Bounding an observable with 2-RDM conditions: 6 electrons in 6 orbitals of the cation C=C[NH+]=C with its C2–N bond stretched to 2.05 Å

The cation C₃H₆N⁺ (SMILES C=C[NH+]=C, with its heavy atoms numbered from the left), with its C2–N bond stretched from 1.39 to 2.05 Å. Bond lengths in Å: C1–C2 1.33; N–H8 1.03. We keep 6 electrons in 6 delocalized RHF/cc-pVDZ orbitals, named by their main parts, and freeze the other 24. Filled in the mean field: 1 = σ(N–H8) + σ(C2–N), 2 = σ(N–H8) − σ(C2–N), 3 = π(C1–C2). Empty: 4 = σ*(C2–N), 5 = π*(C1–C2), 6 = σ*(N–H8).

H = Σ h_pq E_pq + ½ Σ (pq|rs)(E_pq E_rs − δ_qr E_ps), where E_pq = a_p†a_q + b_p†b_q, and a and b annihilate up and down electrons. Our bounds are for this finite model, defined by these rounded integrals, with h_pq = h_qp, (pq|rs) = (qp|rs) = (rs|pq) and all others zero. Repulsion integrals under 5 were replaced by their mean field. All energies are in millihartree.
h11 = −3290, h22 = −2843, h33 = −2032, h44 = −2279, h55 = −1702, h66 = −2061, h12 = 57, h14 = 150, h16 = −273, h24 = −149, h26 = −124, h35 = 190, h46 = −8
(11|11) = 740, (11|22) = 538, (11|33) = 217, (11|44) = 377, (11|55) = 211, (11|66) = 636, (22|22) = 561, (22|33) = 262, (22|44) = 443, (22|55) = 256, (22|66) = 476, (33|33) = 465, (33|44) = 408, (33|55) = 466, (33|66) = 190, (44|44) = 577, (44|55) = 400, (44|66) = 316, (55|55) = 504, (55|66) = 185, (66|66) = 655
(12|12) = 91, (14|14) = 37, (16|16) = 120, (24|24) = 105, (26|26) = 66, (34|34) = 15, (35|35) = 136, (45|45) = 16, (46|46) = 19
(11|12) = 53, (11|14) = −70, (11|16) = 90, (11|24) = 118, (11|26) = 19, (11|35) = −30, (11|46) = −37, (22|12) = −36, (22|14) = −52, (22|16) = 69, (22|24) = 85, (22|26) = 63, (22|35) = −55, (22|46) = 12, (33|12) = −37, (33|14) = 17, (33|16) = 13, (33|24) = −77, (33|35) = −21, (33|46) = 24, (44|12) = −67, (44|14) = −7, (44|16) = 52, (44|24) = −59, (44|26) = 25, (44|35) = −105, (44|46) = 33, (55|12) = −36, (55|14) = 17, (55|16) = 13, (55|24) = −76, (55|35) = 18, (55|46) = 23, (66|12) = 88, (66|14) = −34, (66|16) = 16, (66|24) = 110, (66|26) = −5, (66|35) = −21, (66|46) = −37
(12|14) = 26, (12|16) = −23, (12|24) = 9, (12|26) = −19, (12|35) = 14, (12|46) = −15, (14|16) = −37, (14|24) = −43, (14|26) = −17, (14|35) = −6, (14|46) = 7, (16|24) = 25, (16|26) = 65, (16|35) = −7, (16|46) = 11, (23|34) = −7, (23|45) = 7, (24|26) = 29, (24|35) = 30, (24|46) = −12, (25|34) = 7, (25|45) = −8, (26|46) = 23, (34|45) = −14, (35|46) = −11

We want two-sided bounds on A = n4 + n5 + n6, the number of electrons excited into σ*(C2–N), π*(C1–C2) and σ*(N–H8), in the lowest singlet. Which conditions matter for it? The variational 2-RDM (two-electron reduced density matrix) lower bound, or bootstrap, is a semidefinite program. Its unknowns are the one- and two-body moments (expectation values), and it minimizes ⟨H⟩ under conditions that the true state meets. The moments that it finds, the minimizer, need not be those of any state. They can be taken real, and averaged over spin rotations and the changes of orbitals' signs that leave H unchanged. We start with the sum rules ⟨N⟩ = 6, ⟨E_pq N⟩ = 6⟨E_pq⟩ and ⟨S²⟩ = 0, and with ⟨O†O⟩ ≥ 0 for every O that removes two electrons (the P condition), adds two (Q) or moves one (G). To bound A, we minimize ⟨A⟩ or ⟨−A⟩ instead, with the ceiling ⟨H⟩ ≤ −10740.24, which is just above the energy of multireference CISD (up to two electrons moved from 222000 or 220020). We build several such CI states with the help of the exact eigenvector, and pick one with a small error. At each step we try further conditions, going on to larger ones, up to a limit, if none gains much. We shortlist them by their results, and from that list keep the cheapest that narrows the range at least half as much as the best. Tables also give the gain in the energy bound.

For orbital 1, say, α1 = a1†a1, β1 = b1†b1, α1′ = 1 − α1, n1 = E11, m1 = 2 − n1, S1 is its spin, and z1, s1 and d1 project on zero, single and double occupation. A configuration lists the number of electrons in each orbital. We compare with a trial state, here the lowest singlet eigenvector, at −10741.034. Its main configurations, with their weights rounded down, are 222000 93.5%, 220020 3.7%, 202200 0.83%, 022002 0.30%, 112002 0.27%, 211110 0.24%. Numbers are computed in floating point unless they are called proved. Proved bounds are rounded outwards. Unproved energies and gains can be off by 1 in their last digit, as we round them so that they add up. Working uses the printed numbers, an expectation value given without working uses the unrounded moments, and a 0 may be a small number rounded.

The trial state has ⟨A⟩ = 0.1282. Adding λA to H, made Hermitian, would change its energy by λ⟨A⟩ − ½χλ² to second order, with χ = 0.591 per hartree. So actual states with a small extra energy g can shift ⟨A⟩ by about √(2χg). P, Q and G bound the energy by −10745.048, which is g = 4.808 below the ceiling, and that suggests a range of ±0.0754. Diagonalizing H + λA for all λ shows that actual singlet states within that g shift it by −0.0637 and +0.0870 at most.

Step 1. The range is 0.0724 to 0.2309, a width of 0.1585. We always look at the end that is further from the trial state's value. Here that is the upper end, the minimizer of ⟨−A⟩. We show a few of the moments, rounded, in units of 10⁻⁴. We mostly pick ones that differ a lot from the trial state's, or that A or a test below depends on.
moment | meaning | trial state | minimizer
m3 | holes in π(C1–C2) | 800 | 1502
n4 | electrons in σ*(C2–N) | 302 | 587
n5 | electrons in π*(C1–C2) | 796 | 1455
n6 | electrons in σ*(N–H8) | 184 | 267
m2n6 | holes in orbital 2 times electrons in σ*(N–H8) | 155 | 409
m3n5 | holes in π(C1–C2) times electrons in π*(C1–C2) | 1554 | 2866
E42 | an electron from orbital 2 to σ*(C2–N) | −527 | −766
Against the trial state, the minimizer changes the terms of H that move no electrons by +40.03. Among the others, it saves most on moving a pair from π(C1–C2) to π*(C1–C2) (−16.61), then a pair from orbital 2 to σ*(C2–N) (−8.12).
With K = n4 + n5 + n6 electrons excited, ⟨K(K − 1)⟩/⟨K⟩ would be 1 for double excitations alone. It is 1.05 in the trial state and 1.53 in the minimizer, whose excitations come in larger bunches.

In the first two steps we search separately for broken equations ⟨[H, E_pq]⟩ = 0, and may reserve a numbered test for one of them, even if other kinds of test promise more. To find the other numbered tests, we scan thousands of simple inequalities at the minimizer, and pick a few that it breaks, favouring short ones with a large estimated gain.

(1) An eigenstate's energy doesn't change to first order when orbital 2 is rotated into σ*(C2–N), so ⟨[H, E42]⟩ = 0. We write out the commutator's largest terms, with the moments as plain numbers, and add the others last.
⟨[H, E42]⟩ = ⟨665 E42 − 144 E42² + 147 m3 − 144 n5 + 72 m2n4 − 50 E42E53 + 106 E53 + …⟩ = 665(−0.0766) − 144(−0.2629) + 147(0.1502) − 144(0.1455) + 72(0.0981) − 50(−0.1131) + 106(0.051) + (−13.36) ≈ −7.19, which is impossible.

(2) An odd number of electrons in orbitals 1, 2 and 6 leaves a net spin. With Y = m1 + m2 − n6 − 1 and T = S1 + S2 − S6, Y + 2Tz is odd, so its square is at least 1, and averaging over rotations gives 3Y² + 4T² ≥ 3.
⟨Y²⟩ = ⟨1 − m1 − m2 + 3 n6 + 2 z1 + 2 z2 + 2 d6 + 2 m1m2 − 2 m1n6 − 2 m2n6⟩ = 10000 − 200 − 607 + 3(267) + 2(63) + 2(243) + 2(115) + 2(78) − 2(299) − 2(409) = 9576
⟨T²⟩ = ⟨¾ s1 + ¾ s2 + ¾ s6 + 2 S1·S2 − 2 S1·S6 − 2 S2·S6⟩ = ¾(74) + ¾(120) + ¾(38) + 2(−44) − 2(−10) − 2(15) = 76
⟨3Y² + 4T² − 3⟩ = 3(9576) + 4(76) − 30000 = −968, which is impossible. The trial state gives 190.

Erdahl's T2 condition is ⟨O†O + OO†⟩ ≥ 0 for any sum O of products of a creator followed by two annihilators. The three-body terms cancel.
(3) This tests the amplitude for moving two electrons from π(C1–C2) and σ*(C2–N) to orbital 2 and π*(C1–C2) with the T2 operators u = a2†a3a5, v = b4†a5b5 and w = b5†b4a5, writing (u,v) for ⟨u†v + vu†⟩.
(u,u) = ⟨α2′α3α5 + α2α3′α5′⟩ = ⟨½ m3 − ¼ m2m3 + ¼ m2n5 − ¼ m3n5 − ⅓ S2·S3 − ⅓ S2·S5 + ⅓ S3·S5⟩ = ½(1502) − ¼(456) + ¼(239) − ¼(2866) − ⅓(−27) − ⅓(16) + ⅓(−32) = −26.75, which is already impossible
(v,v) = ⟨β4′α5β5 + β4α5′β5′⟩ = ⟨½ n4 + d5 − ½ n4n5⟩ = ½(587) + 697 − ½(292) = 844.5
(w,w) = ⟨β4α5β5′ + β4′α5′β5⟩ = ⟨½ n5 − d5 − ⅔ S4·S5⟩ = ½(1455) − 697 − ⅔(−38) ≈ 56
(u,v) = ⟨−a2†b5†b4a3⟩ = ⟨−⅓ E23E54 − ⅙ E53E24⟩ = −⅓(−677) − ⅙(393) ≈ 160
(u,w) = ⟨a3†b5†b4a2⟩ = ⟨⅓ E32E54 + ⅙ E52E34⟩ = ⅓(−39) + ⅙(−19) ≈ −16.2
(v,w) = 0
For O = 5u − v + w, (O,O) = 25(−26.75) + 844.5 + 56 − 10(160) + 10(−16.2) − 2(0) ≈ −1530, which is impossible. The trial state gives 219.

T2′ extends T2 by letting each of its two squares add its own single annihilators, on any of the same orbitals, to O. Braces limit O to some orbitals. Three sets in braces give the orbitals for each of O's three factors. Doublet or quartet limits O to that spin. We can ask that a few orbitals have a positive reduced density matrix, with only the electron numbers and spins that the other orbitals can complete. Its higher moments are new unknowns, shared with any other condition on those orbitals. The Brillouin conditions are ⟨[H, E_pq]⟩ = 0, which holds in any eigenstate.
A condition's cost is its number of Lagrange multipliers: one for an equation or inequality, and r(r + 1)/2 for each spin block with r rows, which makes 2034 for P, Q and G.
To search for good orbitals for a type of condition, we estimate the gains of many choices for the end that we look at, solve with up to three of the most promising, and list the best for that end. Other candidates may just take the orbitals of a numbered test. In all we solve with 17 conditions, and list 9.
condition | cost | energy gain | least ⟨A⟩ | greatest ⟨A⟩ | width
(1) alone | 1 | 0.000 | 0.0726 | 0.2306 | 0.1580
(3) alone | 1 | 0.840 | 0.0763 | 0.2207 | 0.1444
Brillouin conditions | 15 | 0.000 | 0.0727 | 0.2303 | 0.1576
(2) for every choice of orbitals | 60 | 0.706 | 0.0754 | 0.2203 | 0.1449
T2′ on {2,6} | 81 | 0.001 | 0.0724 | 0.2307 | 0.1583
density matrix of {3,4,5} | 105 | 1.865 | 0.0815 | 0.2041 | 0.1226
density matrix of {1,2,6} | 105 | 1.527 | 0.0788 | 0.2066 | 0.1278
T2 on {2,4,5}†{3,4}{3,5} | 276 | 1.086 | 0.0780 | 0.2185 | 0.1405
quartet T2 on {1,2,4,6} | 300 | 1.639 | 0.0807 | 0.2090 | 0.1283
The Brillouin conditions close 0% of the energy gap, and 1% of the range. We keep the density matrix of {3,4,5}.

Step 2. We look at the upper end, the minimizer of ⟨−A⟩.
moment | meaning | trial state | minimizer
m3 | holes in π(C1–C2) | 800 | 1357
n4 | electrons in σ*(C2–N) | 302 | 480
n5 | electrons in π*(C1–C2) | 796 | 1304
n6 | electrons in σ*(N–H8) | 184 | 257
m2n4 | holes in orbital 2 times electrons in σ*(C2–N) | 470 | 788
⟨K(K − 1)⟩/⟨K⟩ is 1.58, against 1.05 in the trial state.

T1 is like T2, but for products of three annihilators.
(4) This tests the amplitude for moving two electrons from orbital 2 and σ*(C2–N) to orbital 1 and σ*(N–H8) with the T1 operators u = a1a2b6, v = a1b2a6 and w = a2b2a4.
(u,u) = ⟨α1α2β6 + α1′α2′β6′⟩ = ⟨½ n6 + ¼ m1m2 − ¼ m1n6 − ¼ m2n6 + ⅓ S1·S2 − ⅓ S1·S6 − ⅓ S2·S6⟩ = −2, which is already impossible
(v,v) = ⟨α1β2α6 + α1′β2′α6′⟩ = ⟨½ n6 + ¼ m1m2 − ¼ m1n6 − ¼ m2n6 − ⅓ S1·S2 + ⅓ S1·S6 − ⅓ S2·S6⟩ = 12
(w,w) = ⟨α2β2α4 + α2′β2′α4′⟩ = ⟨½ n4 + z2 − ½ m2n4⟩ = 35
(u,v) = ⟨−a2†b6†b2a6⟩ = ⟨⅔ S2·S6⟩ = 8
(u,w) = ⟨a1†b6†b2a4⟩ = ⟨⅙ E12E64 + ⅓ E62E14⟩ = −23
(v,w) = ⟨a1†a6†a4a2⟩ = ⟨⅙ E12E64 − ⅙ E62E14⟩ = 23
For O = u − v + w, (O,O) = −2 + 12 + 35 − 2(8) + 2(−23) − 2(23) = −63, which is impossible. The trial state gives 10.6.

(5) An odd number of electrons in orbital 2, π(C1–C2) and σ*(C2–N) leaves a net spin. With Y = m2 − m3 − n4 + 1 and T = S2 + S3 + S4, Y + 2Tz is odd, so 3Y² + 4T² ≥ 3.
⟨Y²⟩ = ⟨1 + 3 m2 − m3 − n4 + 2 z2 + 2 z3 + 2 d4 − 2 m2m3 − 2 m2n4 + 2 m3n4⟩ = 10000 + 3(485) − 1357 − 480 + 2(189) + 2(640) + 2(181) − 2(437) − 2(788) + 2(309) = 9806
⟨T²⟩ = ⟨¾ s2 + ¾ s3 + ¾ s4 + 2 S2·S3 + 2 S2·S4 + 2 S3·S4⟩ = ¾(107) + ¾(77) + ¾(119) + 2(−34) + 2(−51) + 2(4) ≈ 65
⟨3Y² + 4T² − 3⟩ = 3(9806) + 4(65) − 30000 = −322, which is impossible. The trial state gives 899.

A triangle inequality says that the probabilities of an occupation pattern on three spin orbitals and of its opposite have a nonnegative sum. The stability condition is ⟨[O†, [H, O]]⟩ ≥ 0 for every combination O of the E_pq, which keeps N and S and so can't lower the energy.
We solve with 9 conditions, and list 7.
condition | cost | energy gain | least ⟨A⟩ | greatest ⟨A⟩ | width
(5) alone | 1 | 0.000 | 0.0815 | 0.2041 | 0.1226
(4) with any coefficients | 6 | 0.244 | 0.0825 | 0.1990 | 0.1165
Brillouin conditions | 15 | 0.003 | 0.0817 | 0.2036 | 0.1219
T1 on {1,2,4,6} | 220 | 0.876 | 0.0876 | 0.1886 | 0.1010
density matrices of {1,2,6}, {1,4,6} and {2,4,6} | 315 | 0.688 | 0.0859 | 0.1912 | 0.1053
all triangle inequalities | 440 | 0.026 | 0.0820 | 0.2039 | 0.1219
stability condition | 666 | 0.000 | 0.0815 | 0.2041 | 0.1226
We keep T1 on {1,2,4,6}.

Step 3. We look at the upper end, the minimizer of ⟨−A⟩.
moment | meaning | trial state | minimizer
m3 | holes in π(C1–C2) | 800 | 1244
n4 | electrons in σ*(C2–N) | 302 | 443
n5 | electrons in π*(C1–C2) | 796 | 1221
n6 | electrons in σ*(N–H8) | 184 | 222
m3n6 | holes in π(C1–C2) times electrons in σ*(N–H8) | 15 | 383
⟨K(K − 1)⟩/⟨K⟩ is 1.53, against 1.05 in the trial state.

(6) An odd number of electrons in orbital 1, π(C1–C2) and σ*(N–H8) leaves a net spin. With Y = m1 + m3 − n6 − 1 and T = S1 + S3 − S6, Y + 2Tz is odd, so 3Y² + 4T² ≥ 3.
⟨Y²⟩ = ⟨1 − m1 − m3 + 3 n6 + 2 z1 + 2 z3 + 2 d6 + 2 m1m3 − 2 m1n6 − 2 m3n6⟩ = 10000 − 184 − 1244 + 3(222) + 2(53) + 2(595) + 2(92) + 2(131) − 2(255) − 2(383) = 9704
⟨T²⟩ = ⟨¾ s1 + ¾ s3 + ¾ s6 + 2 S1·S3 − 2 S1·S6 − 2 S3·S6⟩ = ¾(77) + ¾(54) + ¾(39) + 2(−6) − 2(−9) − 2(12) = 109.5
⟨3Y² + 4T² − 3⟩ = 3(9704) + 4(109.5) − 30000 = −450, which is impossible. The trial state gives 955.

(7) This tests the amplitude for moving two electrons from π(C1–C2) and σ*(C2–N) to orbital 2 and π*(C1–C2) with the T2 operators u = b3†a3a5 and v = b2†a3a4.
(u,u) = ⟨α3β3′α5 + α3′β3α5′⟩ = ⟨½ m3 − z3 + ⅔ S3·S5⟩ = ½(1244) − 595 + ⅔(−28) ≈ 8.3
(v,v) = ⟨β2′α3α4 + β2α3′α4′⟩ = ⟨½ m3 − ¼ m2m3 + ¼ m2n4 − ¼ m3n4 + ⅓ S2·S3 + ⅓ S2·S4 + ⅓ S3·S4⟩ = ½(1244) − ¼(419) + ¼(691) − ¼(212) + ⅓(−21) + ⅓(−44) + ⅓(2) = 616
(u,v) = ⟨−a5†b2†b3a4⟩ = ⟨−⅓ E23E54 − ⅙ E53E24⟩ = −⅓(−492) − ⅙(331) ≈ 109
For O = 6u − v, (O,O) = 36(8.3) + 616 − 12(109) ≈ −393, which is impossible. The trial state gives 112.

We solve with 29 conditions, and list 10. From a long list like this one we also drop some at random, but never the best of all for that end.
condition | cost | energy gain | least ⟨A⟩ | greatest ⟨A⟩ | width
(6) alone | 1 | 0.005 | 0.0876 | 0.1885 | 0.1009
(7) alone | 1 | 0.146 | 0.0887 | 0.1864 | 0.0977
Brillouin conditions | 15 | 0.001 | 0.0878 | 0.1883 | 0.1005
T2 on {2,3}†{3}{4,5} | 46 | 0.152 | 0.0889 | 0.1864 | 0.0975
(6) for every choice of orbitals | 60 | 0.007 | 0.0876 | 0.1884 | 0.1008
density matrix of {2,3,5} | 105 | 0.040 | 0.0879 | 0.1879 | 0.1000
density matrix of {2,3,4,5} | 860 | 0.575 | 0.0920 | 0.1768 | 0.0848
T2 on {2,3,4,5}†{3,5}{2,3,4,5} | 1386 | 0.449 | 0.0909 | 0.1793 | 0.0884
all of T1 | 2695 | 0.613 | 0.0924 | 0.1762 | 0.0838
quartet T2 on {1,2,3,4,6}†{1,3,4,5,6}{2,3,4,5,6} | 2850 | 0.632 | 0.0927 | 0.1761 | 0.0834
We keep the density matrix of {2,3,4,5}.

Step 4. We look at the upper end, the minimizer of ⟨−A⟩.
moment | meaning | trial state | minimizer
m3 | holes in π(C1–C2) | 800 | 1156
n4 | electrons in σ*(C2–N) | 302 | 409
n5 | electrons in π*(C1–C2) | 796 | 1141
n6 | electrons in σ*(N–H8) | 184 | 218
E53² | a pair from π(C1–C2) to π*(C1–C2) | −3813 | −4499

We solve with 21 conditions, and list 10.
condition | cost | energy gain | least ⟨A⟩ | greatest ⟨A⟩ | width
Brillouin conditions | 15 | 0.000 | 0.0922 | 0.1765 | 0.0843
density matrices of {1,2,3}, {1,2,4} and {1,2,6} | 315 | 0.074 | 0.0925 | 0.1749 | 0.0824
T1 on {1,2,3,4,6} | 875 | 0.115 | 0.0930 | 0.1744 | 0.0814
density matrices of {1,2,3,4} and {1,2,4,6} | 1720 | 0.487 | 0.0967 | 0.1658 | 0.0691
T2′ on {1,2,4,6}†{2,4,6}{1,2,4,6} | 2646 | 0.194 | 0.0937 | 0.1726 | 0.0789
quartet T2 on {1,2,3,4,6}†{1,3,4,5,6}{2,3,4,5,6} | 2850 | 0.175 | 0.0936 | 0.1732 | 0.0796
quartet T2 | 4095 | 0.185 | 0.0937 | 0.1729 | 0.0792
T2′ on {1,2,4,5}†{1,2,4,6}{1,2,3,4,6} | 6706 | 0.242 | 0.0939 | 0.1711 | 0.0772
T2′ on {1,2,4,5,6} | 10455 | 0.230 | 0.0940 | 0.1717 | 0.0777
T2 on {1,2,3,4,5}†{1,2,3,4}{2,3,4,5,6} | 14575 | 0.263 | 0.0942 | 0.1708 | 0.0766
We keep the density matrices of {1,2,3,4} and {1,2,4,6}.

For comparison, we add whole conditions to P, Q and G in place of ours.
condition | cost | energy gap | width | width with the Brillouin conditions too
all of T1 | 2695 | 0.692 | 0.0848 | 0.0843
all of T2′ | 30201 | 0.061 | 0.0638 | 0.0634

For the conditions that we kept, the Lagrange multipliers write A and −A as constants plus terms with nonnegative expectation values (sum-of-squares certificates, too long to print). Rounding them and the trial state, checking in exact arithmetic and rounding the result outwards proves 0.0966 ≤ ⟨A⟩ ≤ 0.1658.